Casimir bounds for a Heisenberg magnet on an infinite ladder with crossed diagonals

Site i has spin sᵢ and spin vector Sᵢ (ħ = 1). H is the sum of h over all shifts of the site numbers by multiples of 2. Enclose the ground-state energy per cell, e₀, for
  (a) h = 3S₁·S₂ + 2S₁·S₃ + S₁·S₄ + S₂·S₃ + 2S₂·S₄, with all spins 1/2
  (b) h = S₁·S₂ + 2S₁·S₃ − S₁·S₄ − S₂·S₃ + 2S₂·S₄, with all spins 1
  (c) h = 5S₁·S₂ + 2S₁·S₃ + 2S₁·S₄ + 2S₂·S₃ + 2S₂·S₄, with all spins 1/2
  (d) h = 5S₁·S₂ + 2S₁·S₃ + S₁·S₄ + S₂·S₃ + 2S₂·S₄, with all spins 1/2

(a) Giving each term its own lowest eigenvalue, e₀ ≥ −27/4. Larger blocks can do better, and the addition of angular momenta solves some of them. Translates of a term count as the same term.

If the spins of two groups of sites add up to p ≥ q, the scalar product of their spin vectors is at least −q(p + 1). Allowing stars (a site with some of its neighbours), write h as the sum of the left sides in
  S₁·S₂ ≥ −(1/2)·(3/2) = −3/4
  S₃·(S₁ + S₂ + S₄ + S₅ + S₆) ≥ −(1/2)·(7/2) = −7/4
  S₄·(S₂ + S₃ + S₆) ≥ −(1/2)·(5/2) = −5/4
The shared terms add up: 1 + 1 + 1 = 3 for S₁·S₂; 1·2 = 2 for S₁·S₃, S₂·S₄. So e₀ ≥ −15/4 = −3.75.

Over all pairs of a group with total spin S, Σ Sᵢ·Sⱼ = [S(S+1) − Σ sᵢ(sᵢ+1)]/2. Allowing fully connected groups, write h as the sum of the left sides in
  (1/2)S₃·(S₁ + S₄ + S₅) ≥ −(1/2)·(1/2)·(5/2) = −5/8
  (1/2)S₄·(S₂ + S₃ + S₆) ≥ −5/8
  S₁·S₂ + S₁·S₃ + S₁·S₄ + S₂·S₃ + S₂·S₄ + S₃·S₄ ≥ (0 − 4·(3/4))/2 = −3/2
Here (1/2)·2 + 1 = 2 for S₁·S₃, S₂·S₄; 1/2 + 1/2 + 1·2 = 3 for S₁·S₂. So e₀ ≥ −11/4 = −2.75. Allowing bipartite blocks (two groups with every bond between them) gains nothing.

For an upper bound, take the state, repeated every two sites, with
  the singlet S₁·S₂ = −3/4
A bond between separate factors of the state gives ⟨Sᵢᶻ⟩⟨Sⱼᶻ⟩. This gives ⟨h⟩ = 3·(−3/4) = −9/4 = −2.25.

Hence −2.75 ≤ e₀ ≤ −2.25, a gap of 22% of the trial energy's depth below the spectrum's mean (at 0). A ring of 12 sites gives −2.468 (uncertified).

(b) Term by term, e₀ ≥ −12.

Allowing stars, write h as the sum of the left sides in
  −S₁·S₄ ≥ −1
  −S₂·S₃ ≥ −1
  S₃·(S₁ + S₄ + S₅) ≥ −1·4 = −4
  S₄·(S₂ + S₆) ≥ −1·3 = −3
Here 1·2 = 2 for S₁·S₃, S₂·S₄. So e₀ ≥ −9. Allowing fully connected groups gains nothing. Allowing bipartite blocks gains nothing.

For an upper bound, take the state, repeated every four sites, with
  S₁ᶻ = S₄ᶻ = −1, S₂ᶻ = S₃ᶻ = 1
Two cells give e₀ ≤ [−1 + 2·(−1) − (−1)·(−1) − 1 + 2·(−1) − 1 + 2·(−1) − 1 − (−1)·(−1) + 2·(−1)]/2 = −7.

Hence −9 ≤ e₀ ≤ −7, a gap of 29% of the trial energy's depth below the spectrum's mean (at 0). A ring of 8 sites gives −8.453.

(c) Term by term, e₀ ≥ −39/4.

Allowing stars, write h as the sum of the left sides in
  3S₁·S₂ ≥ −3·(1/2)·(3/2) = −9/4
  S₃·(S₁ + S₂ + S₄ + S₅ + S₆) ≥ −(1/2)·(7/2) = −7/4
  S₄·(S₁ + S₂ + S₃ + S₅ + S₆) ≥ −7/4
Here 3 + 1 + 1 = 5 for S₁·S₂; 1·2 = 2 for S₁·S₃, S₂·S₄; 1 + 1 = 2 for S₂·S₃, S₁·S₄. So e₀ ≥ −23/4 = −5.75.

Allowing fully connected groups, write h as the sum of the left sides in
  S₁·S₂ ≥ −(1/2)·(3/2) = −3/4
  2[S₁·S₂ + S₁·S₃ + S₁·S₄ + S₂·S₃ + S₂·S₄ + S₃·S₄] ≥ 2(0 − 4·(3/4))/2 = −3
Here 1 + 2·2 = 5 for S₁·S₂. So e₀ ≥ −15/4 = −3.75.

For an upper bound, take the state, repeated every two sites, with
  the singlet S₁·S₂ = −3/4
This gives ⟨h⟩ = 5·(−3/4) = −15/4 = −3.75. The bounds meet, so e₀ = −15/4 = −3.75.

(d) Term by term, e₀ ≥ −33/4.

Allowing stars, write h as the sum of the left sides in
  3S₁·S₂ ≥ −9/4
  S₃·(S₁ + S₂ + S₄ + S₅ + S₆) ≥ −7/4
  S₄·(S₂ + S₃ + S₆) ≥ −(1/2)·(5/2) = −5/4
Here 3 + 1 + 1 = 5 for S₁·S₂; 1·2 = 2 for S₁·S₃, S₂·S₄. So e₀ ≥ −21/4 = −5.25.

Allowing fully connected groups, write h as the sum of the left sides in
  2S₁·S₂ ≥ −2·(1/2)·(3/2) = −3/2
  (1/2)S₃·(S₁ + S₄ + S₅) ≥ −(1/2)·(1/2)·(5/2) = −5/8
  (1/2)S₄·(S₂ + S₃ + S₆) ≥ −5/8
  S₁·S₂ + S₁·S₃ + S₁·S₄ + S₂·S₃ + S₂·S₄ + S₃·S₄ ≥ (0 − 4·(3/4))/2 = −3/2
Here 2 + 1/2 + 1/2 + 1·2 = 5 for S₁·S₂; (1/2)·2 + 1 = 2 for S₁·S₃, S₂·S₄. So e₀ ≥ −17/4 = −4.25. Allowing bipartite blocks gains nothing.

For an upper bound, take the state, repeated every two sites, with
  the singlet S₁·S₂ = −3/4
This gives ⟨h⟩ = 5·(−3/4) = −15/4 = −3.75.

Hence −4.25 ≤ e₀ ≤ −3.75, a gap of 13% of the trial energy's depth below the spectrum's mean (at 0). A ring of 12 sites gives −3.854.